A wire network of eight cells at flux 3/8 per square

· · 1 · ·
2 3 4 4 5
6 7 8 4 ·

Equal digits mark the unit squares of one cell, and thin wires follow the cells' outlines. With f = 3/8 flux quanta per square, bound the lowest eigenvalue λ of (−i d/ds − a)², where a is the vector potential along a wire and junctions are Kirchhoff. In a superconductor, λ sets the Little–Parks shift of Tc.

Bounds are rounded outwards (lower ones down, upper ones up). Percentages come from the printed bounds.

From the picture's lower left corner, the junctions are at A(1, 2), B(2, 2), C(3, 2), D(4, 2), E(0, 1), F(1, 1), G(2, 1), H(4, 1), I(1, 0), J(2, 0), K(3, 0). A ring of length P whose flux is δ from an integer costs at least (2πδ/P)². Share out each wire's kinetic energy among rings:

cells enclosed | wires | P | flux | level | share | share×level ≥
1 | BC BC′ | 4 | 3/8 | 9π²/256 | 1/4 | 0.086
2 | AE AF EF | 4 | 3/8 | 9π²/256 | 1/2 | 0.173
3 | AB AF BG FG | 4 | 3/8 | 9π²/256 | 1/4 | 0.086
5 | DH DH′ | 4 | 3/8 | 9π²/256 | 1/4 | 0.086
6 | EF EI FI | 4 | 3/8 | 9π²/256 | 1/2 | 0.173
7 | FG FI GJ IJ | 4 | 3/8 | 9π²/256 | 1/2 | 0.173
8 | GJ GK JK | 4 | 3/8 | 9π²/256 | 1/4 | 0.086
1, 4 | BC′ BG CD DH GK HK | 10 | 3/2 | π²/100 | 1/4 | 0.024
3, 4 | AB AF BC CD DH FG GK HK | 10 | 3/2 | π²/100 | 1/4 | 0.024
4, 5 | BC BG CD DH′ GK HK | 10 | 3/2 | π²/100 | 1/4 | 0.024
4, 8 | BC BG CD DH GJ HK JK | 8 | 3/2 | π²/64 | 1/4 | 0.038

No wire's shares may exceed 1 in all, and each wire collects share×level from every ring through it. The phase θ is for later.

wire | cells beside it | ℓ | θ = 2πf∫x dy | share used | cost per probability
AB | 3 | 1 | 0 | 1/2 | 0.086 + 0.024 = 0.110
AE | 2 | 2 | 0 | 1/2 | 0.173
AF | 2, 3 | 1 | −3π/4 | 1 | 0.173 + 0.086 + 0.024 = 0.283
BC | 1, 4 | 1 | 0 | 1 | 0.086 + 0.024 + 0.024 + 0.038 = 0.172
BC′ | 1 | 3 | −3π/4 | 1/2 | 0.086 + 0.024 = 0.110
BG | 3, 4 | 1 | −3π/2 | 1 | 0.086 + 0.024 + 0.024 + 0.038 = 0.172
CD | 4 | 1 | 0 | 1 | 0.024 + 0.024 + 0.024 + 0.038 = 0.110
DH | 4, 5 | 1 | −3π | 1 | 0.086 + 0.024 + 0.024 + 0.038 = 0.172
DH′ | 5 | 3 | −15π/4 | 1/2 | 0.086 + 0.024 = 0.110
EF | 2, 6 | 1 | 0 | 1 | 0.173 + 0.173 = 0.346
EI | 6 | 2 | 0 | 1/2 | 0.173
FG | 3, 7 | 1 | 0 | 1 | 0.086 + 0.173 + 0.024 = 0.283
FI | 6, 7 | 1 | −3π/4 | 1 | 0.173 + 0.173 = 0.346
GJ | 7, 8 | 1 | −3π/2 | 1 | 0.173 + 0.086 + 0.038 = 0.297
GK | 4, 8 | 2 | −9π/4 | 1 | 0.086 + 0.024 + 0.024 + 0.024 = 0.158
HK | 4 | 2 | −3π | 1 | 0.024 + 0.024 + 0.024 + 0.038 = 0.110
IJ | 7 | 1 | 0 | 1/2 | 0.173
JK | 8 | 1 | 0 | 1/2 | 0.086 + 0.038 = 0.124

The cheapest wire bounds the whole, so λ ≥ 0.110, set by AB, BC′, CD, DH′ and HK. From above, London's trial state has constant modulus. If its phase winds (0, 1, 0, 1, 0, 0, 1, 0) times around the cells, its loop currents 2πj obey Kirchhoff's equations, with lengths as resistances and winding − flux as the source:

4j₁ − j₄ = −3/8
4j₂ − j₃ − j₆ = 1 − 3/8
−j₂ + 4j₃ − j₄ − j₇ = −3/8
−j₁ − j₃ + 8j₄ − j₅ − 2j₈ = 1 − 9/8
−j₄ + 4j₅ = −3/8
−j₂ + 4j₆ − j₇ = −3/8
−j₃ − j₆ + 4j₇ − j₈ = 1 − 3/8
−2j₄ − j₇ + 4j₈ = −3/8

Thus j ≈ (−0.11288, 0.13509, −0.05189, −0.07653, −0.11288, −0.03275, 0.10889, −0.10479), and Σj×(right side) ≈ 0.31775. Times 4π², over the total length 26, this gives λ ≤ 0.4825. The windings (0, 0, 0, 2, 0, 0, 1, 0) give the next-lowest value, 0.4841.

Solving on each wire gives an exact count. The levels below k² number Σ⌊kℓ/π⌋ plus the negative pivots of the Hermitian matrix with diagonal Σ cot kℓ and off-diagonals −Σexp(iθ)/sin kℓ.

Here every kℓ is below π, so only the pivots count.

k | pivots, A to K | count
0.5628 | 3.65, 3.67, 2.55, 1.67, 2.08, 4.04, 3.43, 0.773, 2.58, 2.76, 0.0019 | 0
0.5629 | 3.65, 3.67, 2.55, 1.67, 2.08, 4.04, 3.43, 0.771, 2.58, 2.76, −0.00072 | 1

The count gives 0.31674 ≤ λ ≤ 0.31686. The rings reach 35% of that upper bound, and London's exceeds it by 52%.

The three methods at this and other fields:

flux f | rings' bound, best shares | λ | London's bound | windings
1/12 | 0.0405 | 0.0705 to 0.0706 | 0.0738 | (0, 0, 0, 0, 0, 0, 0, 0)
1/6 | 0.0593 | 0.118 to 0.119 | 0.141 | (0, 0, 0, 1, 0, 0, 0, 0)
1/4 | 0.0798 | 0.173 to 0.174 | 0.304 | (0, 0, 0, 1, 0, 0, 1, 0)
1/3 | 0.0578 | 0.270 to 0.271 | 0.411 | (0, 0, 0, 1, 0, 0, 1, 0)
3/8 | 0.113 | 0.31674 to 0.31686 | 0.483 | (0, 1, 0, 1, 0, 0, 1, 0)
5/12 | 0.0850 | 0.352 to 0.353 | 0.470 | (0, 1, 0, 2, 0, 0, 1, 0)
1/2 | 0.133 | 0.379 to 0.380 | 0.516 | (0, 1, 0, 2, 0, 0, 1, 0)